Smearing bounds for a quantum plasma of three species

Point charges Z fill space on a rigid background of charge density −3/(4πr_s³), with Coulomb forces, in Hartree units. We bound the ground-state energy per particle, ε, at r_s = 0.06, 0.3, 3 and 5.

Species | Fixed share | Z | Mass | Statistics
A | 0.5 | 2 | 1 | Bose
B | 0.1 | 4 | 2 | Bose
C | 0.4 | 5 | 3 | Fermi, two flavours

Bounds are rounded outwards (lower ones down, upper ones up) unless marked ≈, and each species' trial energy is rounded up. Gaps come from the printed numbers.

Following Lieb and Narnhofer, smear each charge over a radius R, with a share Q(y) of it within yR. By Newton's theorem that lowers the repulsion, and with the self-energies Z²α/R added the electrostatic energy is positive. Here α = (1 + ∫₀¹Q²/y² dy)/2. The background costs ZβR²/(2r_s³) more, with β = ∫₀¹y² dQ. The best R = r_s∛(Zα/β) bounds the potential energy by −cZ^(5/3)/r_s, where c = (3/2)∛(α²β).

(a) The density ∝ (1 + 2y)(1 − y)/y has Q = (3/2)y² + y³ − (3/2)y⁴, so Q²/y² = (9/4)y² + 3y³ − (7/2)y⁴ − 3y⁵ + (9/4)y⁶. Then 2α = 1 + 3/4 + 3/4 − 7/10 − 1/2 + 9/28 = 227/140, and β = 3/4 + 3/5 − 1 = 7/20. So ∛(α/β) = 1.323 and c ≤ 0.9191.

(b) The density ∝ (1 + 2y²)/y² has Q = (3/5)y + (2/5)y³, so Q²/y² = 9/25 + (12/25)y² + (4/25)y⁴. Then 2α = 1 + 9/25 + 4/25 + 4/125 = 194/125, and β = 1/5 + 6/25 = 11/25. So ∛(α/β) = 1.208 and c ≤ 0.9635.

(c) The density ∝ y²(1 + 4y) has Q = (3/13)y⁵ + (10/13)y⁶, so Q²/y² = (9/169)y⁸ + (60/169)y⁹ + (100/169)y¹⁰. Then 2α = 1 + 1/169 + 6/169 + 100/1859 = 2036/1859, and β = 15/91 + 15/26 = 135/182. So ∛(α/β) = 0.9038 and c ≤ 0.9089.

The uniform ball has α = β = 3/5 and c = 9/10, the best of these. Here ⟨Z^(5/3)⟩ = 0.5 × 3.1748 + 0.1 × 10.079 + 0.4 × 14.620 = 8.4433, which one radius for all would raise to ∛(⟨Z²⟩²⟨Z⟩) = ∛(13.6² × 3.4) = 8.5675. Ideal Fermi seas bound the kinetic energy by (0.4 × 0.088432)/r_s² ≈ 0.035373/r_s². From above, fermions take the best of a Fermi sea, a polarized one and a polarized determinant of Gaussians on a bcc lattice while bosons take a Bogoliubov state or a bcc crystal of Gaussians. The species are either mixed but independent, or apart in neutral domains, and the table has each one's energy per particle.

r_s | 0.06 | 0.3 | 3 | 5
ε ≥, uniform balls of one radius | −118.7 | −25.31 | −2.567 | −1.541
ε ≥, (a) | −119.6 | −25.48 | −2.583 | −1.551
ε ≥, (b) | −125.8 | −26.73 | −2.708 | −1.626
ε ≥, (c) | −118.1 | −25.19 | −2.555 | −1.534
ε ≥, uniform balls with R ∝ ∛Z | −116.9 | −24.94 | −2.530 | −1.519
A mixed | −9.3 (Bogoliubov) | −2.23 (Bogoliubov) | −0.409 (crystal) | −0.275 (crystal)
B mixed | −27.7 (Bogoliubov) | −10.32 (crystal) | −1.334 (crystal) | −0.819 (crystal)
C mixed | −82.5 (crystal) | −27.54 (crystal) | −3.372 (crystal) | −2.062 (crystal)
ε ≤, mixed | −40.4 | −13.16 | −1.686 | −1.044
A apart | −13.1 (Bogoliubov) | −3.24 (Bogoliubov) | −0.541 (crystal) | −0.378 (crystal)
B apart | −54.5 (Bogoliubov) | −17.23 (crystal) | −2.600 (crystal) | −1.616 (crystal)
C apart | −86.3 (crystal) | −31.86 (crystal) | −3.993 (crystal) | −2.446 (crystal)
ε ≤, apart | −46.5 | −16.08 | −2.127 | −1.329
best gap/(0.9⟨Z^(5/3)⟩/r_s) | 56% | 35% | 16% | 13%